The magnetization curve of a spin-½ Heisenberg strip with three sites, one triangle and one square per cell

Each cell n ∈ ℤ has spins aₙ, bₙ and cₙ of length ½ (ħ = 1), and

H = H₀ − h Sᶻ_total, with H₀ = Σₙ [aₙ·bₙ + aₙ·cₙ + bₙ·cₙ + aₙ·aₙ₊₁ + bₙ·bₙ₊₁].

Bound M, the ground state's Sᶻ per cell, for h ≥ 0.

Bounds on energies, M and h are rounded outwards (lower ones down, upper ones up). Widths come from the printed bounds.

Let e(h) be the ground-state energy per cell. At h = 1.5, the translates of

K = 0.5 a₁·b₁ + 0.5 a₂·b₂ + a₁·c₁ + b₁·c₁ + a₁·a₂ + b₁·b₂ − aᶻ₁ − 0.5 aᶻ₂ − bᶻ₁ − 0.5 bᶻ₂ − 1.5 cᶻ₁

add up to H. The lowest sectors of K begin at −1.469 for total Sᶻ = −½ (10 states), −2.465 for ½ (10), −2 for 3/2 (5) and −1 for 5/2 (1). So e(1.5) ≥ −2.465.

Below, L ≤ e comes in the same way from clusters of up to ten spins, with the best added operator that cancels between translates. These are separate certificates, which are not printed, and L(1.5) = −2.052 improves on the bound from K. A matrix-product state with ⟨H₀⟩ ≤ ε and magnetization m (both rounded safely) gives e ≤ U = ε − hm, rounded up. Reversing all spins shows that M ≥ 0 for h > 0. A ground state at h is a trial state at h′, so (h′ − h)M ≤ U(h) − L(h′), and the best h′ on each side gives the last column. A cluster certificate proves M = 1.5 for h > 3.501.

h | ε | m | U | L | proved M
0 | −1.3871 | 0 | −1.3871 | −1.458 | within ±0.26
0.3 | −1.3651 | 0.1197 | −1.401 | −1.464 | 0 to 0.53
0.6 | −1.2159 | 0.5 | −1.5159 | −1.57 | 0.17 to 0.60
0.9 | −1.2159 | 0.5 | −1.6659 | −1.72 | 0.33 to 0.65
1.2 | −1.2159 | 0.5 | −1.8159 | −1.871 | 0.40 to 0.76
1.5 | −1.0004 | 0.6636 | −1.9958 | −2.052 | 0.47 to 0.86
1.8 | −0.8428 | 0.7592 | −2.2093 | −2.269 | 0.56 to 0.95
2.1 | −0.6576 | 0.8541 | −2.4512 | −2.508 | 0.66 to 1.02
2.4 | −0.4342 | 0.9533 | −2.7221 | −2.774 | 0.75 to 1.13
2.7 | −0.1673 | 1.0579 | −3.0236 | −3.063 | 0.85 to 1.23
3 | 0.1476 | 1.1684 | −3.3576 | −3.395 | 0.98 to 1.33
3.3 | 0.5572 | 1.2981 | −3.7265 | −3.758 | 1.10 to 1.42
3.6 | 1.25 | 1.5 | −4.15 | −4.15 | 1.5

The trial states stay at m ≈ 1/2 (1/3 of saturation) from h = 0.6 to 1.2, but with U − L up to 0.0551 there, M is held only loosely. The trial state at h = 0.6 has, averaged over n, ⟨aᶻₙ⟩ = 0.031, ⟨bᶻₙ⟩ = 0.031, ⟨cᶻₙ⟩ = 0.437, ⟨aₙ·bₙ⟩ = −0.317, ⟨aₙ·cₙ⟩ = −0.099, ⟨bₙ·cₙ⟩ = −0.099, ⟨aₙ·aₙ₊₁⟩ = −0.350 and ⟨bₙ·bₙ₊₁⟩ = −0.350.

At h = 0.9, the rows 0.3 and 1.5 give (−1.464 + 1.6659)/0.6 ≤ M ≤ (−1.6659 + 2.052)/0.6. That interval depends on the cluster (a run of sites in the order a₁, b₁, c₁, a₂, …) as follows. The row a₁…b₂ beats the −2.465 of K on the same cluster, because K has only simple weights and no other added operator.

best of up to three clusters of each length, by the sum of both L | L(0.3) | L(1.5) | M(0.9) | width, as a part of saturation | time
a₁…b₂ | −1.915 | −2.457 | 0 to 1.32 | 88% | 0.1 s
a₁…c₂ | −1.869 | −2.433 | 0 to 1.28 | 85% | 0.1 s
b₁…b₃ | −1.689 | −2.233 | 0 to 0.95 | 63% | 0.2 s
a₁…b₃ | −1.497 | −2.093 | 0.28 to 0.72 | 29% | 0.4 s
b₁…a₄ | −1.477 | −2.084 | 0.31 to 0.70 | 26% | 2 s
first table (up to 10 spins) | −1.464 | −2.052 | 0.33 to 0.65 | 21% | 11 s

The rounded table can't prove an exactly flat plateau, but it limits how wide one can be. A state of magnetization M has ⟨H₀⟩ ≥ L + hM for every row of the first table. To be a ground state it must lie at or below every trial energy, which is possible only between the fields listed here for chosen values of M.

M | ⟨H₀⟩ ≥ | lowest h | highest h
0 | −1.458 | 0 | (−1.2159 + 1.458)/0.5 ≤ 0.49
1/2 | −1.27 | (−1.27 + 1.3651)/(0.5 − 0.1197) ≥ 0.25 | (−1.0004 + 1.27)/(0.6636 − 0.5) ≤ 1.65
1 | −0.363 | (−0.363 + 0.6576)/(1 − 0.8541) ≥ 2.01 | (0.1476 + 0.363)/(1.1684 − 1) ≤ 3.04